Sums of squares for the gap of a qutrit chain with a matrix-product ground state

On an infinite chain with the states |0⟩, |1⟩, |2⟩, Ω has amplitudes ⋯A(s₁)A(s₂)⋯, where
A(0) = [[2,2], [0,−2]]
A(1) = [[1,0], [1,−1]]
A(2) = [[1,1], [1,2]]
In H = Σhᵢ, each h projects 2 adjacent sites on the kernel of their density matrix in Ω. Bound the bulk gap Δ.

All bounds are rounded outwards (lower ones down, upper ones up). The percentage width comes from the printed bounds, as does the percentage after “at least”, which is rounded down.

The entries of A(s₁)A(s₂) give the 2-site states that occur in Ω:
(1,1): 4|00⟩ + 4|01⟩ + 4|02⟩ + 2|10⟩ + |11⟩ + |12⟩ + 2|20⟩ + 2|21⟩ + 2|22⟩
(1,2): −2|01⟩ + 6|02⟩ + 2|10⟩ + |12⟩ − |21⟩ + 3|22⟩
(2,1): −2|01⟩ − 2|02⟩ + 2|10⟩ + 2|20⟩ + 3|21⟩ + 3|22⟩
(2,2): 4|00⟩ + 2|01⟩ − 4|02⟩ + 4|10⟩ + |11⟩ − |12⟩ − 2|20⟩ − 2|21⟩ + 5|22⟩
They span 4 of 9 dimensions. Products of length 2 span all 2×2 matrices and 3 sites have exactly 4 zero-energy states. So on any longer stretch those differ only by their end indices, and Ω is the infinite chain's only one. The range of h, split into the parts P that it does not mix, is the orthogonal complement, spanned by these orthogonal vectors (squared norms in brackets):
P₁: φ₁ = |00⟩ − |01⟩ − |10⟩ + 2|11⟩ (7); φ₂ = 2|00⟩ − |01⟩ − |10⟩ − 2|11⟩ (10); φ₃ = 8|00⟩ − 9|01⟩ + 21|10⟩ + 2|11⟩ − 20|22⟩ (990)
P₂: φ₄ = 2|12⟩ − 3|20⟩ + 2|21⟩ (17); φ₅ = 17|02⟩ − 72|12⟩ − 28|20⟩ + 30|21⟩ (7157)

The transfer map E(X) = ΣA(s)XA(s)ᵀ is [[6,5,5,5], [2,−3,1,−2], [2,1,−3,−2], [2,1,1,9]] on X₁₁,X₁₂,X₂₁,X₂₂. From (x + 4)²(x − 6)(x − 11) = 0 its top eigenvalue is λ = 11, with left eigenvector L = [[2,1], [1,3]] and right R = diag(1, 1). The next in modulus is 6, so the correlation length is 1.65.

Upper bound. Superpose, with phases zˣ = e^(ikx), the states in which site x has B in place of A, where B(0) = e₁₁ + 4e₂₂, B(1) = e₁₂ + 3e₂₂, B(2) = e₁₁ − 3e₂₂ in matrix units eᵢⱼ. A term of H feels only the copies with B under it, and each φ contributes:
φ | N = ⟨φ|BA + zAB⟩ | tr(N†LNR)/‖φ‖²
φ₁ | (3+z)e₁₁ + (2+2z)e₁₂ + (2−z)e₂₁ + (−4−2z)e₂₂ | 97/7 + (38/7) cos k
φ₂ | (1+3z)e₁₁ + (8+6z)e₁₂ + (−10−z)e₂₁ − 2ze₂₂ | 97/2 + 17 cos k
φ₃ | (−11+17z)e₁₁ + (−48+54z)e₁₂ + (30+z)e₂₁ + (−40+22z)e₂₂ | 5161/198 − (2165/99) cos k
φ₄ | (−2−z)e₁₁ + (−2−4z)e₁₂ − ze₂₁ − 4ze₂₂ | 135/17 + (60/17) cos k
φ₅ | (−81−66z)e₁₁ + (−183−94z)e₁₂ + (−238−100z)e₂₁ + (−374−128z)e₂₂ | 138.0 + 95.71 cos k
The sum 234.4 + 99.80 cos k, over λ²tr(LR) = 605, is the energy per site: 0.5524 at k = 0. Less their component −8/11 along Ω, copies 0,1,2,3 sites apart overlap by 934/605, 106/121, 701/1331, 0.270, and the Fourier sum of all overlaps is the squared norm per site, 5.556. So Δ ≤ 0.0995. The single mode Σₓe^(ikx)(Oₓ − ⟨O⟩)Ω with O = |0⟩⟨2| and k = 0 gives 0.349. Optimizing B on 1, 2, 3, 4, 5 sites (8, 24, 72, 216, 648 parameters, 3 s) gives Δ ≤ 0.0964, 0.0954, 0.0953, 0.0952, 0.0952 at k = 0.

Lower bounds. Let εₘ be the least nonzero level of m consecutive terms with open ends. Terms more than 1 apart commute, so their products are ≥ 0, and ‖h‖ ≤ 1. Squaring the block and adding its translates, as Knabe did, then gives Δ ≥ (mεₘ − 1)/(m − 1), which no length below makes positive. Gosset and Mozgunov's weights j(m + 1 − j) on the terms give (35/32)(ε₅ − 1/7) at m = 5. More flexibly, a semidefinite program makes Σᵢⱼhᵢhⱼ/(m − |i − j|) − γΣhᵢ/m + Y⊗1 − 1⊗Y ≥ 0 on the block, where Y acts on the excited states of m − 1 terms, within each class of strings that they connect. Over all translates Y cancels and only distant products are missing, so H² ≥ γH and Δ ≥ γ.
m | largest matrix | εₘ ≥ | Gosset–Mozgunov | unknowns in Y | γ | seconds
2 | 14 | 0.2330 | none | 9 | fails (≈ −0.040) | 0.01
3 | 41 | 0.2145 | none | 144 | 0.0899 | 0.08
4 | 122 | 0.1755 | none | 1521 | 0.0940 | 2
5 | 365 | 0.1569 | 0.0153 | – | not run | 0.1

What mattered at m = 4. Each version of that inequality is limited by a worst block state (uncertified), whose products at distance 0, 1, … add up to about the best γ, in units of its energy. With Y = 0 it has 17, 33, 33, 17% of its energy on successive terms, whereas Y forces equal shares.
version | % of its energy in the leading parts of h | products by distance | γ
Y = 0 | P₂: 58, P₁: 42 | 1.000, −1.104, 0.008, 0.0003 | none
no products beyond distance 1 | P₂: 59, P₁: 41 | 1.0000, −0.9218 | 0.0781
full | P₂: 63, P₁: 37 | 1.0000, −0.9101, 0.0039, 0.0003 | 0.0940
The best trial state puts 36, 64% of its energy in P₁, P₂.

So 0.0940 ≤ Δ ≤ 0.0952, a width of 1.3% of the upper bound. The level ε₅ exceeds Δ by at least 64%. A ring of 9 sites has gap 0.0952 (uncertified).